Anisotropic two-photon Rabi model with a Stark term: second level of a sector

A doublet (σz = ±1, σ₊ = σ₋† = |↑⟩⟨↓|) couples to an untruncated oscillator a. In units of a's quantum,
H = a†a + 0.1σz + 0.1σz a†a + 0.6(a²σ₊ + a†²σ₋) + 0.1(a†²σ₊ + a²σ₋).
Enclose the second-lowest eigenvalue E among the states that H connects to |0,↓⟩ (no quanta).

Bounds are rounded outwards (lower ones down, upper ones up). Gaps and percentage errors come from the printed numbers.

a²σ₊ annihilates |0,↓⟩, and a†²σ₊ and a†²σ₋ alternately generate |0,↓⟩, |2,↑⟩, |4,↓⟩, |6,↑⟩, |8,↓⟩, …. In this chain d(n) = ⟨n|H|n⟩ and β(n) = ⟨n−1|H|n⟩², counting sites from 0.
|4j,↓⟩: d(2j) = 4j − 0.1 − 0.1(4j) = 3.6j − 0.1, β(2j) = 0.36(4j)(4j−1).
|4j+2,↑⟩: d(2j+1) = (4j+2) + 0.1 + 0.1(4j+2) = 4.4j + 2.3, β(2j+1) = 0.01(4j+2)(4j+1).
Thus d = −0.1, 2.3, 3.5, 6.7, 7.1, 11.1, 10.7, 15.5, … and β = 0, 0.02, 4.32, 0.3, 20.16, 0.9, 47.52, 1.82, ….

For any weight q > 0, a link can lower the energy by at most qψ(n)² + (β/q)ψ(n−1)², by a completed square. So H ≥ diag R, with R(n) = d(n) − q(n) − β(n+1)/q(n+1) and q(0) = 0. For the tail, q(2j) = 0.75(4j) and q(2j+1) = 0.5(4j+2) give
R(2j) = 3.6j − 0.1 − 0.75(4j) − 0.02(4j+1) = 0.52j − 0.12,
R(2j+1) = 4.4j + 2.3 − 0.5(4j+2) − 0.48(4j+3) = 0.48j − 0.14.
Beyond site 6, R(n) ≥ R(7) = 1.3 ≥ x = 0.711, so there the pivots of H − x, eliminated inwards by p(n) = d(n) − x − β(n+1)/p(n+1), are at least q(n). From q(7) = 7, rounding down:
p(6): 9.989 − 1.82/7 → 9.729
p(5): 10.389 − 47.52/9.729 → 5.504
p(4): 6.389 − 0.9/5.504 → 6.225
p(3): 5.989 − 20.16/6.225 → 2.75
p(2): 2.789 − 0.3/2.75 → 2.679
p(1): 1.589 − 4.32/2.679 → −0.024
p(0): −0.811 + 0.02/0.024 → 0.022
With one negative pivot, Sylvester's law of inertia allows at most one level below x, so E ≥ 0.711.

Cutting the chain after site 6 can only raise each level (Ritz). At x = 0.713, rounding up:
p(6): 9.987 → 9.987
p(5): 10.387 − 47.52/9.987 → 5.629
p(4): 6.387 − 0.9/5.629 → 6.228
p(3): 5.987 − 20.16/6.228 → 2.751
p(2): 2.787 − 0.3/2.751 → 2.678
p(1): 1.587 − 4.32/2.678 → −0.026
p(0): −0.813 + 0.02/0.026 → −0.043
Two are negative, so E < 0.713.

Likewise, with more digits and enough sites to converge, for levels 1 to 3:
level | uncoupled | lower | upper
1 | −0.1 | −0.1168 | −0.1167
2 | 2.3 | 0.7120 | 0.7121
3 | 3.5 | 2.2610 | 2.2611
Levels 1 and 2 stay at least 0.828 apart.

Levels 1 to 3 have the mean spacing D ≈ 1.19. Each row is a separate certificate, whose pivots keep more digits than the worked ones.
last site kept | lower (pivots) | upper (chain cut there) | gap/D | time
1 | 0.34 (tail) | 2.31 | 1.7 | 2 ms
2 | 0.34 (tail) | 0.76 | 0.35 | 2 ms
4 | 0.7118 | 0.7132 | 0.0012 | 2 ms
6 | 0.712008 | 0.712036 | 2.4e-5 | 3 ms
8 | 0.71201268 | 0.71201315 | 3.9e-7 | 5 ms
10 | 0.7120127707 | 0.7120127777 | 5.9e-9 | 4 ms
(tail): set by the least R further out.

The uncertified eigenvector's largest weights are 60% on |2,↑⟩ and 36% on |4,↓⟩, with ⟨a†a⟩ ≈ 2.79 and ⟨σz⟩ ≈ 0.227. Second-order perturbation theory about site 1 gives 2.3 + 0.02/2.4 − 4.32/1.2 ≈ −1.292, which is too low by 168% of D.